Three spin-½ fermions on a ring with a well

Three spin-½ fermions (ħ = m = 1) move in the continuum on a ring of circumference 10, with −5 ≤ x ≤ 5, in the potential v(x) = −2χ[−0.25, 0.25], where χ is 1 on its interval and 0 elsewhere. They have the Gaussian repulsion w(r) = 2 exp(−4r²) along the chord r = (10/π)|sin(πΔx/10)|. E is the lowest doublet without flux. What does a flux Φ of half a quantum do?

Bounds, including those on one-particle levels, are rounded outwards (lower ones down, upper ones up). Tabulated gaps come from the printed numbers.

The lowest one-particle levels are:
Φ | orbital | free wavenumber | energy to first order in v | certified at least
0 | 1 | 0 | 0 − 0.100 | −0.380
0 | 2, 3 | ±(1/5)π | 0.197 − 0.100 ± 0.098 | 0.080, 0.195
0 | 4, 5 | ±(2/5)π | 0.790 − 0.100 ± 0.094 | 0.637, 0.782
0 | 6, 7 | ±(3/5)π | 1.777 − 0.100 ± 0.086 | 1.620, 1.761
½ | 1, 2 | ±(1/10)π | 0.049 − 0.100 ± 0.100 | −0.379, 0.048
½ | 3, 4 | ±(3/10)π | 0.444 − 0.100 ± 0.096 | 0.301, 0.440
Dropping w gives E ≥ −2 × 0.380 + 0.080 = −0.680.

A preliminary trial state gives E ≤ −0.17. Bazley's inequality w ≥ P[P(w + c)⁻¹P]⁻¹P − c holds for any projection P and shift c > 0. If P keeps the orbital products with energy under the cutoff −0.17 + 3c, all others stay at or above −0.17, and a finite matrix gives the bound. Projected singly, the pairs in the orbitals (1,1,2), even or odd under exchange, would trade means for harmonic means:
pair | number | ⟨w⟩ | 1/⟨1/(w + 0.05)⟩ − 0.05
(1,1) even | 1 | 0.674 | 0.081
(1,2) odd | 1.5 | 0.0349 − 0.0325 ≈ 0.0024 | 0.0004
(1,2) even | 0.5 | 0.0349 + 0.0325 ≈ 0.0674 | 0.0033
First order is about −0.680 + 0.674 + 1.5 × 0.0024 + 0.5 × 0.0674 ≈ 0.031. The cutoff −0.02 keeps six doublets and gives −0.584. The best trial state's main configurations in the first eight orbitals have these uncertified weights.
orbitals | energy | in that matrix's lowest state | in the best trial state
(1,1,2) | −2 × 0.380 + 0.080 = −0.680 | 0.9985 | 0.6992
(1,2,2) | −0.380 + 2 × 0.080 = −0.220 | 0.0013 | 0.1693
(1,2,4) | −0.380 + 0.080 + 0.637 = 0.337 | left out | 0.0670
(1,3,3) | −0.380 + 2 × 0.195 = 0.010 | left out | 0.0278
(1,1,4) | −2 × 0.380 + 0.637 = −0.123 | 0.0002 | 0.0064
(2,3,3) | 0.080 + 2 × 0.195 = 0.470 | left out | 0.0059
(1,2,6) | −0.380 + 0.080 + 1.620 = 1.320 | left out | 0.0039
all others | – | under 0.0005 | 0.0205

Rayleigh–Ritz gives upper bounds, and gaps are relative to w's effect, 0.485.
c | cutoff | states | lower | upper | gap | time
0.05 | −0.02 | 6 | −0.59 | −0.04 | 113% | 50 ms
0.3 | 0.73 | 18 | −0.40 | −0.14 | 54% | 50 ms
0.7 | 1.93 | 54 | −0.29 | −0.17 | 25% | 60 ms
1.5 | 4.33 | 157 | −0.229 | −0.185 | 9.1% | 80 ms
3 | 8.83 | 443 | −0.204 | −0.192 | 2.5% | 0.20 s
7 | 20.83 | 1545 | −0.19603 | −0.19506 | 0.20% | 2.7 s
So −0.19603 ≤ E ≤ −0.19506. Even without w, the enclosures of the orbital energies would leave a gap of 0.00040. The trial state has ⟨Σw⟩ ≈ 0.248 and largest natural occupations 1.886, 0.979, 0.075, 0.039.

The same method encloses the other states.
state | bound without w | main orbitals and weight | lower | upper | minus E
lowest quartet at Φ = 0 | −0.105 | (1,2,3), over 99% | −0.07858 | −0.07830 | [0.11648, 0.11773]
lowest doublet at Φ = ½ | −0.710 | (1,1,2), 73% | −0.23874 | −0.23779 | [−0.04368, −0.04176]
lowest quartet at Φ = ½ | −0.030 | (1,2,3), over 99% | −0.00922 | −0.00894 | [0.18584, 0.18709]
The flux lowers the ground state by between 0.04176 and 0.04368. The ground state is a doublet at both fluxes.

Other repulsions give:
w | ground state at Φ = 0 | at Φ = ½ | shift
0.2 exp(−4r²) | doublet [−0.60868, −0.60788] | doublet [−0.63987, −0.63908] | [−0.03199, −0.03040]
0.5 exp(−4r²) | doublet [−0.5145, −0.5119] | doublet [−0.5468, −0.5443] | [−0.0349, −0.0298]
exp(−4r²) | doublet [−0.3813, −0.3748] | doublet [−0.4169, −0.4107] | [−0.0421, −0.0294]
3 exp(−4r²) | doublet [−0.1169, −0.1079] | doublet [−0.1587, −0.1491] | [−0.0508, −0.0322]